An electron outside a charged metal sphere

The sphere has radius a = 60 and charge 2, and the electron has ℓ = 1. At height z, with the centrifugal term included, v = 0.25/z − 0.25/(z + 120) − 31/(z + 60)² + 2/(z + 60). In atomic units H = −½ d²/dz² + V on the continuum z > 0, with a hard wall at 0 and V = −v. Enclose E, the lowest level.

Bounds are rounded outwards (lower ones down, upper ones up). Gaps and percentages come from the printed numbers.

Near 0, v ≈ 0.25/z + 0.02264, and far out v ≈ 2/(z + 60) − 1/(z + 60)² + 108000/(z + 60)⁴.

The positive function ψ = z (z + 79)^(5.846) exp(−0.324z) has
  Hψ/ψ = V − 0.052488 + 0.25/z + 1.968104/(z + 79) − 14.164858/(z + 79)².
Interval arithmetic shows that this exceeds −0.0527 everywhere, so by Barta's theorem E does too.
Some values, each from the unrounded v:
z | z·v | V | Hψ/ψ
0.2 | 0.255 | −1.27 | −0.0525
0.6 | 0.263 | −0.439 | −0.0525
1 | 0.272 | −0.272 | −0.0525
3 | 0.316 | −0.105 | −0.0525
4 | 0.337 | −0.0842 | −0.0525
6 | 0.377 | −0.0629 | −0.0525
9 | 0.435 | −0.0483 | −0.0525
10 | 0.453 | −0.0453 | −0.0525
30 | 0.752 | −0.0251 | −0.0524

Temple's E ≥ ⟨H⟩ − variance/(ρ − ⟨H⟩) needs a floor ρ under all but one level. Counting nodes in a staircase below V gives ρ = −0.0263. The trial φ = z (1 + 0.03z)exp(−0.28z) has Hφ = z (−0.0299 − 0.001176z)exp(−0.28z) + (V + 0.25/z)φ, so ⟨H⟩ ≈ 0.03234 − 0.08483 = −0.05249, the first term being kinetic, with variance 1.44e-8. Subtracting 1.44e-8/0.0262 gives E ≥ −0.05250.

Lehmann's and Ritz's bounds from z (1 + (α − 0.25)z)exp(−αz), with a geometric sequence of α chosen afresh in each row. The moments (uncertified) are Ritz's, and the variance is that of the mixture with the highest Temple bound. Gaps are relative to the binding at the best upper bound.
functions | first α | ratio | ⟨z⟩ | ⟨v⟩ | variance | lower | upper | gap/binding | seconds, given the α
1 | 0.28 | – | 5.87 | 0.0848 | 1.4e-8 | −0.05249225 | −0.05249169 | 1.1e-5 | 0.01
2 | 0.24 | 1.2 | 5.85 | 0.0851 | 1.1e-8 | −0.05249224 | −0.05249210 | 2.7e-6 | 0.01
3 | 0.24 | 1.2 | 5.85 | 0.0850 | 3.7e-10 | −0.0524921926 | −0.0524921905 | 4.0e-8 | 0.02

So −0.0524921926 ≤ E ≤ −0.0524921905. Half of the variance comes from z < 13 with one function, and from z < 18 with 3. Relative to the binding energy, the earlier lower bound falls short of the best upper one by 0.40% (Barta). The state is bound by about 1430 meV, 0.31 nm above the wall on average.

Some low levels:
level | lower | upper
1 | −0.052493 | −0.052492
2 | −0.025939 | −0.025938
3 | −0.018548 | −0.018547
4 | −0.014594 | −0.014592